Two-dimensional He, odd under reflection: a short moment bootstrap, with its complete proof

Electrons 1 and 2 move in the xy plane around a fixed nucleus of charge 2. Their distances from it are a and b, and from each other u, and ∇ acts on the coordinates of both. E is the lowest level with orbital angular momentum 0 whose spatial wave function is odd under y → −y. In atomic units
  H = −∇²/2 + V, with V = −2/a − 2/b + 1/u.
A large variational calculation gives E ≈ −1.27364 (computed), and the continuum for this symmetry starts at −8/9 (the symmetry rules out s orbitals). The task is to bound E from below without a basis set, by a proof that can be checked by hand.

Use Hylleraas's coordinates s = a + b, t = a − b and u. Let p = ab, and let c = (a² + b² − u²)/(2ab) be the cosine of the angle at the nucleus. So V = 1/u − 2s/p, and the configurations are |t| ≤ u ≤ s. The Cartesian coordinates x₁, y₁, x₂, y₂ are measured from the nucleus. The lowest state is unique and has no nodes beyond those that its symmetry forces, so it is χ times a function of s, t and u that is even in t, where χ = x₁y₂ − y₁x₂. As ∇²χ = 0, ∇²(χf) = χΔf, where Δf = ∇²f + 2∇χ·∇f/χ. Then
  |∇s|² = 2, |∇t|² = 2, |∇u|² = 2, ∇s·∇t = 0, ∇s·∇u = s(1 − c)/u, ∇t·∇u = t(1 + c)/u, Δs = 3s/p, Δt = −3t/p, Δu = 6/u.

Let ψ be the lowest state, ⟨X⟩ the mean of X with weight |ψ|², and g = ∇ ln(ψ/χ). For any function f, ⟨f(H − E)⟩ = 0, which after integrating by parts reads
  ⟨f|g|²/2 + f(V − E) − Δf/4⟩ = 0.
For any vector field Y, integrating by parts gives
  ⟨Y·g + div Y/2⟩ = 0,
where div includes the weight |χ|², so that div(h∇v) = ∇h·∇v + hΔv. Here Y and ∇f must stay bounded near the charges, have no jumps, and grow at most like a power, so that no boundary term is left. The bootstrap keeps a few of these identities, forgets that they come from a wave function, and allows any probability distribution of the configuration and of g that satisfies them. The bound is the lowest energy of any allowed distribution. An identity that this distribution already satisfies can't improve it alone. One that it violates may not either, if other distributions tie with it. To prove a bound, add the identities with multipliers, so that f and Y become sums, and κ multiplies the virial theorem, ⟨|g|²/2 − V′/2⟩ = 0, where V′ is the derivative of V with respect to a dilation, which multiplies each term by its degree in length. Completing the square in g gives
  ⟨f(V − E) − κV′/2 − Δf/4 + div Y/2 − |Y|²/(2(f + κ))⟩ ≤ 0, provided that f ≥ 0 and f + κ ≥ 0.
So if the function in these brackets is nowhere negative with E₀ in place of E, then (E − E₀)⟨f⟩ ≥ 0, and E ≥ E₀. “Proved” means that this was verified rigorously for all configurations by Bernstein subdivision. Proved bounds are rounded outwards. Limits are for ε → 0⁺, and a vanishing probability can still add to a mean that is large there. The distributions are rounded, so they meet even the kept identities only to within about 3% of their terms.

Each round scans a list of 11 simple identities for single additions, taking each f with its matching Y. It also looks for groups, by adding all the identities up to some degree and, if they gain, dropping the least useful in turn. It sets aside additions that gain too little, are numerically doubtful, or would make more than 7 identities in all. Of the rest it keeps the one with the largest estimate of ln(old gap/new gap)/(n + 1), even if another has a better bound. Here n is the number of identities added, and the gap is to the computed E. Any other additions shown are picked afterwards, and only if their bounds are worse and don't nearly tie. The tests on the distributions also come afterwards, and play no part in the choice.

Start with (1) and (2):
  (1) f = 1: ⟨|g|²⟩/2 + ⟨1/u⟩ − 2⟨s/p⟩ − E = 0.
  (2) Y = ∇s: ⟨∇s·g⟩ + 3⟨s/p⟩/2 = 0.
With f = 1 and Y = 1.334∇s, E ≥ −1.78 is proved.
The allowed distribution with the lowest energy is about this one (computed), which no wave function has:
  probability 1 at s = 1/ε, t = 0, u = 1/ε (both far away, in line on opposite sides of the nucleus), with g = −1.33∇s
  probability 0.89ε at s = 2 + ε, t = 2, u = 2 (electron 2 at the nucleus, in line on the same side of the nucleus), with g = −1.33∇s

Round 1. Some of the candidate identities, tested on this distribution with E = −1.78:
  (3) f = u: ⟨u|g|²⟩/2 − 3⟨1/u⟩/2 + 1 − 2⟨su/p⟩ − E⟨u⟩ = 0.
    Here the left side tends to +∞.
  (4) Y = u∇s: ⟨u∇s·g⟩ + ⟨s(1 − c)/u⟩/2 + 3⟨su/p⟩/2 = 0.
    Here the left side tends to −∞.
  (5) Y = t∇t: ⟨t∇t·g⟩ + 1 − 3⟨t²/p⟩/2 = 0.
    Here the left side is 0 + 1.00 − 5.34 ≈ −4.34.
  (6) The virial theorem, from ⟨[H, G]⟩ = 0 for the generator G of dilations: ⟨|g|²⟩/2 + ⟨1/u⟩/2 − ⟨s/p⟩ = 0.
    Here the left side is 1.77 + 0 − 1.78 ≈ −0.01.
  (7) Y = ∇u: ⟨∇u·g⟩ + 3⟨1/u⟩ = 0.
    Here the left side is −2.66 + 0 ≈ −2.66.
Adding identities to those kept so far would give (computed):
  (3), (4) and (5): E ≥ −1.33
  (6): no gain (meaning under about 1% of what is left to gain)
  (7): no gain
Keep (3), (4) and (5). Leaving one of them out would give, for example (computed):
  (3) and (4) alone: no gain
  (3) and (5) alone: no gain
With none left out, the optimum is near f = 1 + 0.384u and Y = (1.33 + 0.407u)∇s − 0.123t∇t.
The search goes on, and adds identities in one more round. A short proof is then sought for each round in turn, from the last back, and this is the latest round that gives one. The best bound proved along the way, by Bernstein subdivision, is E ≥ −1.324, with f = 1 + 0.58u and Y = (1.36 + 0.63u)∇s − 0.15t∇t + 0.02u∇u.

No short proof is found for E₀ = −1.34, so settle for E₀ = −1.36. Try larger and larger scales for the multipliers, rounding them to whole numbers one at a time and optimizing the rest again. The shortest proof found has f = 30 + 12u and Y = (40 + 13u)∇s − 4t∇t. Then
  Δf = 72/u
  div Y = −8 + 13s(1 − c)/u + 120s/p + 39su/p + 12t²/p
  |Y|² = 2(40 + 13u)² + 32t²
  U = f(V − E₀) − Δf/4 + div Y/2 = 12/u + 48.8 + 6.5s(1 − c)/u − 4.5su/p + 6t²/p + 16.32u
No term of f is negative, so it remains to show that 2fU ≥ |Y|². Multiply by D = 25u(s² − t²), which is positive:
  2DU = 600s² − 600t² + 2440s²u − 650st² − 250su² − 1240t²u + 816s²u² − 816t²u²
  D|Y|² = 80000s²u − 80000t²u + 52000s²u² − 52000t²u² + 800s²t²u + 8450s²u³ − 800t⁴u − 8450t²u³
  N = D(2fU − |Y|²) = 18000s² − 18000t² + 400s²u − 19500st² − 7500su² + 35600t²u + 1760s²u² − 7800st²u − 3000su³ + 12640t²u² − 800s²t²u + 1342s²u³ + 800t⁴u − 1342t²u³
Using the symmetry, put t = svw and u = sv, with s ≥ 0, 0 ≤ v ≤ 1 and 0 ≤ w ≤ 1. Then
  N = 2s²N₁
  N₁ = 9000 + 200sv − 3750sv² + 880s²v² − 9000v²w² − 1500s²v³ − 9750sv²w² + 671s³v³ + 17800sv³w² − 3900s²v³w² − 400s³v³w² + 6320s²v⁴w² − 671s³v⁵w² + 400s³v⁵w⁴
    = 675svw²(1 − 2v)²(5 + 2sv) + (1 − v²w²)(1000 + 271sv)(3 − sv)² + 400s³v⁴(1 − w²)² + 50sv(1 − v)(1 − w²)(75 + 30sv + 8s²v² + 8s²v³w²) + 11sv + 6s²v² + 375svw² + 150s²v²w² + 739sv³w² + 294s²v⁴w²
In the final forms, every term is a product of squares and of factors that are nonnegative in the allowed ranges, so N ≥ 0 everywhere, and E ≥ −1.36.